A particle in a convex heptagon

The vertices are A(0, 0), B(1, 0), C(6, 5), D(3, 6), E(2, 6), F(1, 5) and G(0, 1). Bound the lowest eigenvalue λ of the continuum −∇² with hard walls.

Bounds are rounded outwards (lower ones down, upper ones up), and mean energies are rounded up. Gaps and errors come from the printed bounds.

Each side has a linear function d that vanishes on it, and a point's distance from it is d/|∇d|.

side | function | length | value at (5/2, 4) | length/distance
AB | d₁ = y | 1 | 4 | 1/4
BC | d₂ = y + 1 − x | 5√2 | 5/2 | 4
CD | d₃ = 21 − x − 3y | √10 | 13/2 | 20/13
DE | d₄ = 6 − y | 1 | 2 | 1/2
EF | d₅ = x + 4 − y | √2 | 5/2 | 4/5
FG | d₆ = 4x + 1 − y | √17 | 7 | 17/7
GA | d₇ = x | 1 | 5/2 | 2/5

The area is S = 18.5, the perimeter P = 18.771, and the last column adds up to Q = 9.9170. As d₂ + d₅ = 5, the inradius is R ≤ 5/(√2 + √2) ≤ 1.768. With j = 2.4048255… the first zero of J₀, the classical inequalities for convex regions give:

name | inequality | bound
Hersch | λ ≥ (π/2R)² | 0.7893
Makai | λ ≥ (πP/4S)² | 0.6350
Faber–Krahn | λ ≥ πj²/S | 0.9820
Pólya–Szegő | λ ≤ j²Q/2S | 1.551
Pólya | λ ≤ (πP/2S)² | 2.541

Next, |∇ψ|² = (7/15)(∂xψ − ∂yψ)² + (1/12)(2∂xψ + ∂yψ)² + (1/20)(2∂xψ + 3∂yψ)². The longest chords in these directions are (5/2)×(1, −1) (between F and (7/2, 5/2)), (20/7)×(2, 1) (between C and (2/7, 15/7)) and (21/11)×(2, 3) (between A and (42/11, 63/11)). On a chord t×v, the squared derivative along v costs at least π²/t², so λ ≥ π²(28/375 + 49/4800 + 121/8820) ≥ 0.9730.

Barta's bound is the infimum of −∇²φ/φ for a positive φ. With φ = d₂ d₃ d₆ that ratio is

4/(d₂d₃) + 10/(d₂d₆) + 2/(d₃d₆).

Exact Bernstein coefficients on 15 triangles show it to be at least 0.837. At (2.5, 4.4), where d = (4.4, 2.9, 5.3, 1.6, 2.1, 6.6, 2.5), it is 0.8399. This bound is below Faber–Krahn's.

Crouzeix–Raviart elements prove λ₂ ≥ 2.41, so Temple's bound is mean − variance/(2.41 − mean). The trial states are d₁d₂d₃d₄d₅d₆d₇ times a polynomial. The mean energy and variance below belong to the polynomial that is best for Temple, and Rayleigh's upper bound has its own.

degree | terms | mean | variance | Temple | Rayleigh | gap/Rayleigh | time
0 | 1 | 2.309 | 6.84 | no bound | 2.309 | – | 10 ms
1 | 3 | 1.655 | 1.177 | 0.096 | 1.590 | 94% | 10 ms
2 | 6 | 1.503 | 0.892 | 0.519 | 1.438 | 64% | 10 ms
4 | 15 | 1.447 | 0.714 | 0.705 | 1.354 | 48% | 20 ms
6 | 28 | 1.471 | 0.5184 | 0.918 | 1.330 | 31% | 40 ms
8 | 45 | 1.508 | 0.4176 | 1.045 | 1.3226 | 21% | 60 ms

Lehmann–Goerisch with 901 quintic finite-element functions gives 1.317331 ≤ λ ≤ 1.317333. Measured from the latter, Temple's error at degree 8 is about 52 times Rayleigh's. At G, with 166.0°, ψ grows as r^1.08, but these polynomials as r².